Ground-state bootstrap of a loop of three Josephson junctions

Superconducting islands 1 and 2 and the ground, 0, are joined by the junctions 1–0 (area 0.5), 1–2 (two pairs at a time, flux phase π) and 2–0. A junction of the default area, 1, has capacitance C and Josephson energy 10, in units of e²/2C. A further capacitance 0.5C joins 1–2. H = 4nᵀc⁻¹n + V, where c is the capacitance matrix in units of C, nⱼ = −i ∂/∂φⱼ counts Cooper pairs, with no cut-off, and
  V = −5 cos φ₁ − 10 cos φ₂ + 10 cos(2φ₁ − 2φ₂).
Bound the ground energy E₀ on both sides.

Bounds are rounded outwards (lower ones down, upper ones up). Gaps and growth factors come from the printed numbers.

Here c = [2, −1.5; −1.5, 2.5], so the charging energy is (40n₁² + 48n₁n₂ + 32n₂²)/11. The ground state is invariant under (φ₁, φ₂) → (−φ₁, −φ₂). For an angle θ, write i[H, θ] = 2κm with [θ, m] = i, and V′ = i[m, V]. The stationarity of m sin tθ is the recursion 2κt⟨m cos tθ m⟩ = ⟨V′ sin tθ⟩ − ½κt³⟨cos tθ⟩. For instance, at t = 1:
  θ = 2φ₁ − 2φ₂: κ = 96/11, m = (2n₁ − n₂)/6, V′ = (5 sin φ₁ − 5 sin φ₂ − 30 sin(2φ₁ − 2φ₂))/3
    ⟨m cos θ m⟩ = (−330 + 55⟨cos(2φ₁ − φ₂)⟩ + 55⟨cos(φ₁ − 2φ₂)⟩ − 288⟨cos(2φ₁ − 2φ₂)⟩ − 55⟨cos(3φ₁ − 2φ₂)⟩ − 55⟨cos(2φ₁ − 3φ₂)⟩ + 330⟨cos(4φ₁ − 4φ₂)⟩)/1152
  θ = φ₁: κ = 40/11, m = n₁ + 0.6n₂, V′ = 5 sin φ₁ + 6 sin φ₂ − 8 sin(2φ₁ − 2φ₂)
    ⟨m cos θ m⟩ = (55 − 40⟨cos φ₁⟩ − 55⟨cos 2φ₁⟩ − 66⟨cos(φ₁ + φ₂)⟩ + 66⟨cos(φ₁ − φ₂)⟩ − 88⟨cos(φ₁ − 2φ₂)⟩ + 88⟨cos(3φ₁ − 2φ₂)⟩)/160
  θ = φ₂: κ = 32/11, m = 0.75n₁ + n₂, V′ = 3.75 sin φ₁ + 10 sin φ₂ + 5 sin(2φ₁ − 2φ₂)
    ⟨m cos θ m⟩ = (440 − 128⟨cos φ₂⟩ − 165⟨cos(φ₁ + φ₂)⟩ + 165⟨cos(φ₁ − φ₂)⟩ − 440⟨cos 2φ₂⟩ − 220⟨cos(2φ₁ − φ₂)⟩ + 220⟨cos(2φ₁ − 3φ₂)⟩)/512

For a real periodic F, H is the local energy ε = (H exp F)/exp F plus a positive form in the operators ∂ⱼ − ∂ⱼF. Take
  F = 0.3 cos φ₁ + 0.9 cos φ₂ − 0.6 cos(2φ₁ − 2φ₂)
  ∂₁F = −0.3 sin φ₁ + 1.2 sin(2φ₁ − 2φ₂)
  ∂₂F = −0.9 sin φ₂ − 1.2 sin(2φ₁ − 2φ₂)
  ε = (−801 − 1075 cos φ₁ − 2030 cos φ₂ + 45 cos 2φ₁ + 162 cos(φ₁ + φ₂) − 162 cos(φ₁ − φ₂) + 324 cos 2φ₂ + 216 cos(2φ₁ − φ₂) + 144 cos(φ₁ − 2φ₂) + 1310 cos(2φ₁ − 2φ₂) − 144 cos(3φ₁ − 2φ₂) − 216 cos(2φ₁ − 3φ₂) + 432 cos(4φ₁ − 4φ₂))/275
A sum of squares proves ε ≥ −13.9, so E₀ ≥ −13.9. With more harmonics,
  F = 0.44 cos φ₁ + 1.31 cos φ₂ − 0.08 cos 2φ₂ − 0.06 cos(2φ₁ − φ₂) − 0.75 cos(2φ₁ − 2φ₂) + 0.02 cos(2φ₁ − 3φ₂) − 0.04 cos(4φ₁ − 4φ₂)
  ε = (−37032 − 23375 cos φ₁ − 39558 cos φ₂ + 434 cos 2φ₁ + 8646 cos(φ₁ + φ₂) − 7722 cos(φ₁ − φ₂) + 10809 cos 2φ₂ + 96 cos(2φ₁ + φ₂) + 6433 cos(2φ₁ − φ₂) − 1056 cos(φ₁ + 2φ₂) + 7656 cos(φ₁ − 2φ₂) − 4192 cos 3φ₂ − 924 cos(3φ₁ − φ₂) + 20150 cos(2φ₁ − 2φ₂) − 44 cos(φ₁ − 3φ₂) + 256 cos 4φ₂ − 6600 cos(3φ₁ − 2φ₂) − 8161 cos(2φ₁ − 3φ₂) − 20 cos(4φ₁ − 2φ₂) + 44 cos(3φ₁ − 3φ₂) + 1986 cos(2φ₁ − 4φ₂) + 3298 cos(4φ₁ − 3φ₂) + 704 cos(3φ₁ − 4φ₂) − 96 cos(2φ₁ − 5φ₂) + 7227 cos(4φ₁ − 4φ₂) − 704 cos(5φ₁ − 4φ₂) − 2098 cos(4φ₁ − 5φ₂) + 148 cos(4φ₁ − 6φ₂) + 240 cos(6φ₁ − 5φ₂) + 3600 cos(6φ₁ − 6φ₂) − 112 cos(6φ₁ − 7φ₂) + 192 cos(8φ₁ − 8φ₂))/6875
Now ε ≥ −12.6, so E₀ ≥ −12.6.

At level L, an operator O combines products of up to L of V's exponentials, and of up to L − 1 with one nⱼ. Every state has ⟨O†O⟩ ≥ 0, and the ground state is stationary and has ⟨O†[H, O]⟩ ≥ 0 too. The least and greatest ⟨H⟩ that they allow bound E₀, by exactly checked semidefinite duals. The gap is from the lower bound to the best trial energy, relative to the zero-point energy, E₀ − min V ≈ 9.72.

L | operators | lower, from ⟨O†O⟩ alone | lower | upper | gap | seconds
1 | 9 | −15.67 | −15.39 | none | 0.38 | 0.04
2 | 39 | −11.82 | −11.724 | −9.26 | 0.0025 | 0.6
3 | 103 | −11.719 | −11.70026 | −11.34 | 3.8×10⁻⁵ | 10

Trial states give E₀ ≤ −8.30 (a product state) and E₀ ≤ −11.69989 (all |nⱼ| ≤ 15). With constraints left out at level 2:

restriction | lower | distance from the best trial energy grows by
no exponential multiplies an nⱼ | −11.93 | ×9.5
no product of two exponentials | −12.32 | ×26
no new operator uses 2φ₁ − 2φ₂ | −12.17 | ×19
no new operator uses φ₁ | −11.86 | ×6.6
no new operator uses φ₂ | −11.94 | ×10

The constraints bound other means too. The last two columns are uncertified.

mean of | certified at level 2, with ⟨H⟩ ≤ the trial energy | an optimum of ⟨O†O⟩ ≥ 0 at level 1 | product state
cos φ₁ | [0.411, 0.439] | 0.81 | 0.46
cos(2φ₁ − 2φ₂) | [−0.645, −0.594] | −0.70 | −0.085
cos φ₂ | [0.7479, 0.7571] | 0.84 | 0.82
n₁² | [1.06, 1.24] | 1.00 | 0.29
n₁n₂ | [−1.06, −0.87] | −0.80 | 0 within 10⁻⁴
n₂² | [1.35, 1.53] | 1.23 | 0.70

The harmonic approximation min V + ½Σω, with min V ≈ −21.420 and ω ≈ 7.86, 13.43, gives −10.775, which is provably too high.